Quantum Max Cut on a bipartite graph with 14 vertices and 21 edges

On 14 qubits, hᵢⱼ = (1 − SWAPᵢⱼ)/2 projects on a singlet. Bound the top eigenvalue λ of Σ hᵢⱼ over the 21 edges 1–2, 2–3, 2–7, 2–8, 2–12, 2–13, 3–4, 4–5, 4–10, 5–6, 5–9, 5–11, 5–14, 6–7, 6–10, 8–9, 9–10, 10–11, 10–14, 11–12, 13–14.

Bounds are rounded outwards (lower ones down, upper ones up). Percentages come from the printed bounds, and the share of λ that the cut achieves is rounded down.

Any state's score bounds λ from below. A maximum cut, {1,3,5,7,8,10,12,13} | {2,4,6,9,11,14}, takes every edge, and scores 21/2 as a product state. Singlets on the matching 2–13, 3–4, 5–14, 6–7, 8–9, 10–11 leave 1/4 on the other edges, and score 6 + 15/4 = 9.75.

From above, a star of d edges has Σh ≤ (d+1)/2, so the positive parts of 2⟨h⟩ − 1 form a fractional matching. Its dual, yᵢ + yⱼ ≥ 1 with y = 1 on {2,4,6,9,11,14} (0 elsewhere), gives λ ≤ (21 + 6)/2 = 13.5.

Squares of Hermitian operators are nonnegative, and expand by h² = h and {hᵢⱼ, hᵢₖ} = (hᵢⱼ + hᵢₖ − hⱼₖ)/2. Images are under the 240 symmetries generated by (11 14)(12 13), (8 12)(9 11), (6 9)(7 8), (5 10) and (3 7)(4 6).
  (7 − 2(h₁,₂ + h₂,₃ + h₂,₇ + h₂,₈ + h₂,₁₂ + h₂,₁₃))² ≤ 49 − 14(h₁,₂ + h₂,₃ + h₂,₇ + h₂,₈ + h₂,₁₂ + h₂,₁₃) (non-edges dropped), weight 12
  (7 − 4h₃,₄ − 3(h₄,₅ + h₄,₁₀))² = 49 − 28h₃,₄ − 22.5(h₄,₅ + h₄,₁₀) − 6(h₃,₅ + h₃,₁₀) − 4.5h₅,₁₀, weight 6, 5 images
  (3 − (h₄,₅ + h₅,₆ + h₅,₉ + h₅,₁₁ + h₅,₁₄))² = 9 − 3(h₄,₅ + h₅,₆ + h₅,₉ + h₅,₁₁ + h₅,₁₄) − 0.5(h₄,₆ + h₄,₉ + h₄,₁₁ + h₄,₁₄ + h₆,₉ + h₆,₁₁ + h₆,₁₄ + h₉,₁₁ + h₉,₁₄ + h₁₁,₁₄), weight 11, 2 images
The weighted sum is ≥ 0, with constant 12×49 + 5×6×49 + 2×11×9 = 2256. Dropping non-edges, each coefficient of −h should reach 168:
  1–2: 12×14 = 168
  2–3, 2–7, 2–8, 2–12, 2–13: 12×14 = 168
  3–4, 6–7, 8–9, 11–12, 13–14: 6×28 = 168
  10 edges like 4–5: 6×22.5 + 11×3 = 168
So λ ≤ 2256/168 < 13.4286.

Diagonalization certifies 12.7712 ≤ λ ≤ 12.7713. Measured from the lower end, the stars are 5.7% off and these squares 5.1%. At level k of a hierarchy, a semidefinite program finds the best sum of squares of degree-k polynomials in Paulis or swaps:
  Pauli level 1 (14 moments): λ ≤ 21.0001, 64% off
  swap level 1 (120 moments, 0.1 s): λ ≤ 12.9041, 1.0% off
  Pauli level 2 (120 moments, 0.2 s): λ ≤ 12.8209, 0.39% off
  swap level 1 plus products of two edges (261 moments, 0.5 s): λ ≤ 12.7741, 0.023% off

Uncertified ⟨h⟩ at swap level 1 (in brackets, the top eigenstate), for one edge of each symmetry class: 0.58 (0.59) on 1–2, 0.55 (0.55) on 2–3, 0.76 (0.75) on 3–4, 0.58 (0.57) on 4–5.

Total spin 7 scores 0. For each lower total spin S, the top eigenvalue, and its bound from swap level 1 with ⟨hS²⟩ = S(S+1)⟨h⟩ imposed:
  S = 6, irrep [13,1], dimension 14 − 1 = 13: x/2 ≈ 3.758, where x³ − 10x² + 20x − 10 = 0; bound 3.760
  S = 5, irrep [12,2], dimension 91 − 14 = 77: 7.278; bound 7.349
  S = 4, irrep [11,3], dimension 364 − 91 = 273: 9.889; bound 9.968
  S = 3, irrep [10,4], dimension 1001 − 364 = 637: 11.062; bound 11.268
  S = 2, irrep [9,5], dimension 2002 − 1001 = 1001: 12.036; bound 12.291
  S = 1, irrep [8,6], dimension 3003 − 2002 = 1001: 12.771; bound 12.898
  S = 0, irrep [7,7], dimension 3432 − 3003 = 429: 12.311; bound 12.439
Only S = 1 has a bound reaching λ.

By the printed squares alone, the cut achieves 10.5/13.4286 ≥ 78.1% of λ.